51 particles with the logarithmic repulsion −ln r in a periodic 2D cell

51 identical classical particles lie in a periodic cell of area 51, which is a 60° rhombus. They and their images interact by v(r) = −ln r, in a uniform neutralizing background. Enclose e₀, the least value of the energy per particle e.

Bounds, including those on the frustration, are rounded outwards (lower ones down, upper ones up). Gaps come from the printed bounds.

The edges are 7.674, 7.674, and the wave exp(2πik·x) with indices (n₁ n₂) has k² = q/44.167, where q = n₁² + n₂² − n₁n₂. Take Ewald's split v = s + w with s = ½E₁(πr²), and let a hat denote the Fourier transform. Then e = b + ½ Σ s(r) + ½ Σ m ŵ(k). The first sum is over a particle's partners and images, averaged over particles, and the second over k ≠ 0, with m = |Σ exp(2πik·x)|²/2601. The constant is b = [−ŝ(0) − w(0)]/2 = −0.6804864. Both sums are nonnegative, so e₀ ≥ −0.6805.

A Bravais lattice fits if its reciprocal basis has integer indices with determinant ±51. The best found are:
basis | q | first three r (partners) | ½ Σ s | ½ Σ m ŵ | e, at most
(1 7) (8 5) | 43, 49 | 0.987 (2), 1.053 (2), 1.232 (2) | 0.010376 | 0.012981 | −0.657129
(7 5) (1 8) | 39, 57 | 0.94 (2), 1.136 (2), 1.194 (2) | 0.01155 | 0.01466 | −0.65427
(4 −3) (5 9) | 37, 61 | 0.915 (2), 1.175 (2), 1.194 (2) | 0.012805 | 0.016444 | −0.65123
(1 6) (9 3) | 31, 63 | 0.838 (2), 1.194 (2), 1.435 (2) | 0.01971 | 0.02646 | −0.6343
The best of 304 numerical descents is lower by 0.001485. A particle's nearest partners average 0.24 at 0.96–0.97, 0.47 at 0.98–0.99, 4.75 at 1.01–1.14, 0.16 at 1.18–1.19, 0.16 at 1.24–1.25 and 0.16 at 1.33, and its verified energy gives e₀ ≤ −0.658614.

Following Delsarte and Yudin, move a function g(x) = Σ g_k cos(2πk·x)/51 from the first sum to the second. Both stay nonnegative if g lies below s summed over images and g_k ≥ −ŵ(k), and the bound rises by [g₀ − g(0)]/2. Linear programs find g, and Taylor bounds on boxes prove the inequality. Gaps are relative to the 0.0219 between b and the upper bound. Unused waves have g_k = 0, so their ½ Σ m ŵ is dropped, which is listed for the best trial on the same scale. The relaxed (dual) optimum can give an unused wave an impossible m ≤ −0.002, and the first with k² < 5.5 is named.
q up to | waves | lower bound | gap | dropped | violated | seconds
13 | 54 | −0.6788 | 92% | 55% | m(4 4) = −0.37 | 0.2
28 | 108 | −0.6737 | 69% | 54% | m(6 5) = −0.29 | 0.2
49 | 186 | −0.6717 | 60% | 6.3% | m(8 8) = −0.0099 | 0.4
97 | 360 | −0.66068 | 9.4% | under 0.1% | m(10 10) = −0.0078 | 0.2
148 | 546 | −0.66052 | 8.7% | under 0.1% | m(13 13) = −0.031 | 0.5
219 | 804 | −0.660510 | 8.7% | under 0.1% | m(16 14) = −0.034 | 0.6
So −0.660510 ≤ e₀ ≤ −0.658614.

Some waves of the best certificate, with m averaged over those related by symmetry (uncertified; 0 means zero within the solvers' tolerance):
indices | number | q | k | ŵ | ŵ + g_k | m, relaxed | m, trial
(1 1) | 6 | 1 | 0.150 | 6.55 | 6.54 | 0 | 3×10⁻⁷
(2 1) | 6 | 3 | 0.261 | 1.89 | 1.89 | 0 | 5×10⁻⁶
(2 2) | 6 | 4 | 0.301 | 1.32 | 1.31 | 0 | 8×10⁻⁷
(5 5) | 6 | 25 | 0.752 | 0.0475 | 0.0317 | 0 | 4×10⁻⁷
(6 3) | 6 | 27 | 0.782 | 0.0382 | 0.0232 | 0 | 0.0001
(6 4) | 12 | 28 | 0.796 | 0.0343 | 0.0198 | 0 | 0.0011
(6 5) | 12 | 31 | 0.838 | 0.0250 | 0.0120 | 0 | 9×10⁻⁶
(6 6) | 6 | 36 | 0.903 | 0.0151 | 0.00462 | 0 | 0.0034
(7 4) | 12 | 37 | 0.915 | 0.0137 | 0.00378 | 0 | 0.0046
(7 5) | 12 | 39 | 0.940 | 0.0112 | 0.00234 | 0 | 0.0041
(7 6) | 12 | 43 | 0.987 | 0.00768 | 0.00075 | 0 | 0.016
(8 4) | 6 | 48 | 1.042 | 0.00482 | 0 | 0.0043 | 0.067
(7 7) | 6 | 49 | 1.053 | 0.00440 | 0 | 0.14 | 0.0029
(8 5) | 12 | 49 | 1.053 | 0.00440 | 0 | 0.080 | 0.30
(8 6) | 12 | 52 | 1.085 | 0.00335 | 0 | 0.35 | 0.024
(8 7) | 12 | 57 | 1.136 | 0.00214 | 0.00020 | 0 | 0.00060
(9 5) | 12 | 61 | 1.175 | 0.00150 | 0.00047 | 0 | 0.058
(9 6) | 12 | 63 | 1.194 | 0.00126 | 0.00056 | 0 | 0.033
(8 8) | 6 | 64 | 1.204 | 0.00116 | 0.00065 | 0 | 7×10⁻⁶
(9 7) | 12 | 67 | 1.232 | 0.000894 | 0.00078 | 0 | 0.016
Over all waves, and from unrounded values, the trial's ½ Σ (ŵ + g_k) m is 57% of the gap, with 9% from (9 5), and its pairs' s − g is the rest.

The infinite triangular crystal has e = −0.6605587. This cell provably frustrates it, by between 4.8×10⁻⁵ and 0.0020 per particle.